Density-matrix bounds for lithioethylene (LiCHCH₂) as the C1–C2 bond stretches, (6e, 6o)

The model geometry is planar Cs, with these bond lengths in Å: C1–C2 1.35; Li–C2 1.91; C1–H1 1.10; C1–H2 1.10; C2–H3 1.10. Angles: Li–C2–C1 104°, H1–C1–C2 126°, H2–C1–C2 123°, H3–C2–C1 113°. Dihedral: H1–C1–C2–Li 180°. From there C1–C2 is set to r = 1.1, 1.35, 1.6, 2, 2.3, 2.7 and 3.4 Å, the pieces moving rigidly. At each point H is the Coulomb Hamiltonian of 6 electrons in the 6 natural orbitals of a ¹A′ CASSCF/def2-SVP solution, with 6 inner orbitals (6 a′) kept full. This finite model is defined by its integrals in double precision, and its lower bounds say nothing about the continuum.

Orbitals at 1.35 Å (Cs labels; main atomic weights):
1 (a′): σ(C1–C2); C2 2p 40%, C1 2s 25%, C1 2p 23%
2 (a′): σ(C1–H2); C1 2p 47%, H2 1s 42%
3 (a″): π(C1–C2); C1 2p 54%, C2 2p 43%
4 (a″): π*(C1–C2); C2 2p 53%, C1 2p 45%
5 (a′): σ*(C1–H2); H2 1s 41%, C1 2s 29%
6 (a′): σ*(C1–C2); C1 2p 35%, C2 2p 27%, C2 2s 18%

E(r) is H's lowest singlet eigenvalue, in millihartree (mEh) from −84.802 hartree. The correlation energy will mean its depth below the restricted Hartree–Fock solution of H that is reached from Φ, the closed-shell determinant of these orbitals with most weight in that state. How do the lower bounds hold up along this path, and do MP2 or coupled cluster fall below them?

Energy bounds are rounded outwards (lower ones down, upper ones up), and MP2, CCSD and CCSD(T) energies towards E. The bounds' gaps, and the percentages that follow, come from the printed numbers.

⟨H⟩ is linear in the one- and two-electron density matrices (the moments), so its minimum under conditions that every state obeys is a lower bound, here certified in interval arithmetic. The minimizing moments are called the optimum. With annihilators a, occupations n = a†a and their total N, ⟨B†B⟩ ≥ 0 for any linear combination B of monomials aa (D), a†a† (Q) or a†a (G). For aaa (T1) or a†aa (T2), the three-electron terms cancel in ⟨B†B + BB†⟩ ≥ 0. The moments are spin-invariant, and obey the sum rules ⟨X(N − 6)⟩ = ⟨XS_z⟩ = 0 for X = 1 or a†a.

Full CI gives the trial state Ψ (¹A′), which is numerically exact, so the gaps below are the lower bounds' own slack.
r | natural occupations | weight of Φ | correlation energy | E ≤
1.1 Å | 1.99 1.98 1.97 0.03 0.02 0.01 | 0.97 | 54.4 | 51.111
1.35 Å | 1.98 1.98 1.94 0.06 0.02 0.02 | 0.95 | 72.2 | −71.956
1.6 Å | 1.98 1.97 1.88 0.12 0.03 0.02 | 0.91 | 94.7 | −42.265
2 Å | 1.98 1.91 1.69 0.31 0.09 0.02 | 0.80 | 141 | 50.233
2.3 Å | 1.98 1.82 1.49 0.51 0.18 0.02 | 0.67 | 174 | 100.770
2.7 Å | 1.98 1.61 1.24 0.76 0.40 0.02 | 0.48 | 170 | 136.754
3.4 Å | 1.98 1.25 1.05 0.95 0.75 0.02 | 0.27 | 155 | 153.622

Lower bounds, with each gap as a share of the correlation energy:
r | DQ | DQG | DQG+T1 | DQG+T1+T2
1.1 Å | −98.4 (275%) | 47.91 (5.9%) | 50.564 (1.0%) | 51.045 (0.12%)
1.35 Å | −278 (285%) | −76.42 (6.2%) | −72.928 (1.3%) | −72.104 (0.20%)
1.6 Å | −311 (284%) | −48.48 (6.6%) | −43.901 (1.7%) | −42.604 (0.36%)
2 Å | −347 (282%) | 40.47 (6.9%) | 47.39 (2.0%) | 49.324 (0.64%)
2.3 Å | −395 (285%) | 90.71 (5.8%) | 97.78 (1.7%) | 99.627 (0.66%)
2.7 Å | −463 (353%) | 128.05 (5.1%) | 134.759 (1.2%) | 136.008 (0.44%)
3.4 Å | −549 (453%) | 149.13 (2.9%) | 153.119 (0.32%) | 153.505 (0.075%)
mean seconds | 0.07 | 0.1 | 0.2 | 0.8

Next is the DQG optimum, uncertified. An eigenvalue is the least value of a condition's mean square over B with coefficients of norm 1 (– if above −10⁻⁵).
r | DQG gap | largest difference from Ψ's occupations | T1 eigenvalue | T2 eigenvalue | gap closed by T1
1.1 Å | 3.201 | 0.0031 | −0.0022 | −0.0037 | 83%
1.35 Å | 4.464 | 0.0067 | −0.0033 | −0.0052 | 78%
1.6 Å | 6.215 | 0.012 | −0.0058 | −0.0097 | 74%
2 Å | 9.763 | 0.0089 | −0.012 | −0.021 | 71%
2.3 Å | 10.06 | 0.041 | −0.019 | −0.029 | 70%
2.7 Å | 8.704 | 0.026 | −0.035 | −0.058 | 77%
3.4 Å | 4.492 | 0.062 | −0.049 | −0.077 | 89%

At 1.35 Å, Ψ has the leading weights |222000⟩ 0.950, |220200⟩ 0.026, |202020⟩ 0.0052 (digits are occupations of that point's natural orbitals, in order). The DQG optimum violates T2, for example on orbitals 1 [σ(C1–C2)], 2 [σ(C1–H2)], 4 [π*(C1–C2)], 5 [σ*(C1–H2)] and 6 [σ*(C1–C2)]. Take B₁ = a†₄↓a₆↑a₁↑ and B₂ = a†₄↓a₅↑a₂↑ (braces are anticommutators).
rounded mean of | Ψ | DQG
{B₁†, B₁} = n₁↑(1−n₄↓)n₆↑ + (1−n₁↑)n₄↓(1−n₆↑) = n₄↓ − n₁↑n₄↓ + n₁↑n₆↑ − n₄↓n₆↑ | 0.0034 | 0.0044
{B₂†, B₂} = n₂↑(1−n₄↓)n₅↑ + (1−n₂↑)n₄↓(1−n₅↑) | 0.0027 | 0.0006
{B₁†, B₂} = [(1−n₄↓) + n₄↓]a†₁↑a†₆↑a₅↑a₂↑ = a†₁↑a†₆↑a₅↑a₂↑ | −0.0027 | −0.0029
In the last column the cross term's size exceeds the Cauchy–Schwarz limit √(0.0044×0.0006) = 0.0016. For B = B₁ + 2B₂, ⟨B†B + BB†⟩ = 0.0044 + 4×0.0006 − 4×0.0029 = −0.0048, against 0.0034 in Ψ. Alone, this 2×2 block gives E ≥ −76.35, closing 1.6% of the gap.

That optimum also violates T1, for example on orbitals 1 [σ(C1–C2)], 2 [σ(C1–H2)], 5 [σ*(C1–H2)] and 6 [σ*(C1–C2)]. Take B₁ = a₆↑a₁↓a₁↑ and B₂ = a₅↓a₂↑a₁↑.
rounded mean of | Ψ | DQG
{B₁†, B₁} = n₁↑n₁↓n₆↑ + (1−n₁↑)(1−n₁↓)(1−n₆↑) = 1 − n₁↑ − n₁↓ − n₆↑ + n₁↑n₁↓ + n₁↑n₆↑ + n₁↓n₆↑ | 0.0037 | 0.0041
{B₂†, B₂} = n₁↑n₂↑n₅↓ + (1−n₁↑)(1−n₂↑)(1−n₅↓) | 0.0016 | 0.0003
{B₁†, B₂} = [n₁↑ + (1−n₁↑)]a†₁↓a†₆↑a₅↓a₂↑ = a†₁↓a†₆↑a₅↓a₂↑ | −0.0014 | −0.0023
In the last column the cross term's size exceeds the Cauchy–Schwarz limit √(0.0041×0.0003) = 0.0011. For B = B₁ + 2B₂, ⟨B†B + BB†⟩ = 0.0041 + 4×0.0003 − 4×0.0023 = −0.0039, against 0.0045 in Ψ. Alone, this 2×2 block gives E ≥ −76.39, closing 0.7% of the gap.

At 2.3 Å, where the DQG gap is largest in mEh, Ψ has the leading weights |222000⟩ 0.673, |220200⟩ 0.200, |211110⟩ 0.054. The DQG optimum violates T2, for example on orbitals 2 [σ(C1–C2)], 3 [π(C1–C2)], 4 [π*(C1–C2)] and 5 [σ*(C1–C2)]. Take B₁ = a†₂↓a₃↑a₂↑ and B₂ = a†₄↓a₅↑a₂↑.
rounded mean of | Ψ | DQG
{B₁†, B₁} = n₂↑(1−n₂↓)n₃↑ + (1−n₂↑)n₂↓(1−n₃↑) = n₂↓ − n₂↑n₂↓ + n₂↑n₃↑ − n₂↓n₃↑ | 0.001 | 0.000
{B₂†, B₂} = n₂↑(1−n₄↓)n₅↑ + (1−n₂↑)n₄↓(1−n₅↑) | 0.001 | −0.001
{B₁†, B₂} = [n₂↑ + (1−n₂↑)]a†₃↑a†₄↓a₅↑a₂↓ = a†₃↑a†₄↓a₅↑a₂↓ | 0.000 | −0.008
The last column's −0.001 for B₂ is already impossible, and the cross term makes it worse. For B = B₁ + B₂, ⟨B†B + BB†⟩ = 0.000 − 0.001 − 2×0.008 = −0.017, against 0.002 in Ψ. Alone, this 2×2 block gives E ≥ 91.22, closing 5.1% of the gap.

That optimum also violates T1, for example on orbitals 2 [σ(C1–C2)], 3 [π(C1–C2)], 4 [π*(C1–C2)] and 5 [σ*(C1–C2)]. Take B₁ = a₅↓a₃↑a₂↑ and B₂ = a₄↑a₃↓a₃↑.
rounded mean of | Ψ | DQG
{B₁†, B₁} = n₂↑n₃↑n₅↓ + (1−n₂↑)(1−n₃↑)(1−n₅↓) = 1 − n₂↑ − n₃↑ − n₅↓ + n₂↑n₃↑ + n₂↑n₅↓ + n₃↑n₅↓ | 0.001 | 0.000
{B₂†, B₂} = n₃↑n₃↓n₄↑ + (1−n₃↑)(1−n₃↓)(1−n₄↑) | 0.001 | −0.001
{B₁†, B₂} = −[n₃↑ + (1−n₃↑)]a†₂↑a†₅↓a₄↑a₃↓ = −a†₂↑a†₅↓a₄↑a₃↓ | 0.000 | 0.008
The last column's −0.001 for B₂ is already impossible, and the cross term makes it worse. For B = B₁ − B₂, ⟨B†B + BB†⟩ = 0.000 − 0.001 − 2×0.008 = −0.017, against 0.002 in Ψ. Alone, this 2×2 block gives E ≥ 91.20, closing 4.9% of the gap.

At 3.4 Å, Ψ has the leading weights |222000⟩ 0.274, |220200⟩ 0.233, |211110⟩ 0.220. The DQG optimum violates T1, for example on orbitals 2 [σ(C1–C2)], 3 [π(C1–C2)], 4 [π*(C1–C2)] and 5 [σ*(C1–C2)]. Take B₁ = a₄↓a₄↑a₂↑ and B₂ = a₅↓a₄↑a₃↑.
rounded mean of | Ψ | DQG
{B₁†, B₁} = n₂↑n₄↑n₄↓ + (1−n₂↑)(1−n₄↑)(1−n₄↓) = 1 − n₂↑ − n₄↑ − n₄↓ + n₂↑n₄↑ + n₂↑n₄↓ + n₄↑n₄↓ | 0.374 | 0.477
{B₂†, B₂} = n₃↑n₄↑n₅↓ + (1−n₃↑)(1−n₄↑)(1−n₅↓) | 0.149 | 0.042
{B₁†, B₂} = [n₄↑ + (1−n₄↑)]a†₂↑a†₄↓a₅↓a₃↑ = a†₂↑a†₄↓a₅↓a₃↑ | 0.233 | 0.188
In the last column the cross term's size exceeds the Cauchy–Schwarz limit √(0.477×0.042) = 0.142. For B = B₁ − 2B₂, ⟨B†B + BB†⟩ = 0.477 + 4×0.042 − 4×0.188 = −0.107, against 0.038 in Ψ. Alone, this 2×2 block, the better of two tried, gives E ≥ 149.36, closing 5.1% of the gap.

MP2, CCSD (iterated from the CISD amplitudes) and CCSD(T) are floating-point values for the same H, on the restricted Hartree–Fock solution that Φ relaxes to. A value below a lower bound is marked with the first rung that shows it. A – means that the method was not run, the reference being too poor, or did not converge. Unmarked values lie above E.
r | HOMO–LUMO gap (hartree) | MP2 | CCSD | CCSD(T)
1.1 Å | 0.89 | 63.4 | 51.235 | 51.181
1.35 Å | 0.65 | −55.5 | −71.67 | −71.75
1.6 Å | 0.49 | −21.5 | −41.48 | −41.62
2 Å | 0.35 | 76.4 | 52.7 | 52.4
2.3 Å | 0.29 | 188.3 | 109.1 | 81.6 < DQG
2.7 Å | 0.28 | 284.5 | – | –
3.4 Å | 0.31 | 293.0 | – | –
CCSD(T) is below this H's exact energy at 2.3 Å, by at least 99.627 − 81.6 = 18.027 mEh (10% of the correlation energy).

One point's lower bound and another's upper bound enclose E(3.4 Å) − E(1.35 Å), which the trial energies put at 225.578.
conditions | at least | at most | width over that
DQG | 149.13 − (−71.956) = 221.086 | 153.622 − (−76.42) = 230.042 | 4.0%
DQG+T1 | 153.119 − (−71.956) = 225.075 | 153.622 − (−72.928) = 226.55 | 0.65%
DQG+T1+T2 | 153.505 − (−71.956) = 225.461 | 153.622 − (−72.104) = 225.726 | 0.12%
DQG proves that 1.35 Å is the lowest of these points in this orbital space, whereas DQ cannot rule out 1.1 Å, 1.6 Å, 2 Å, 2.3 Å, 2.7 Å or 3.4 Å.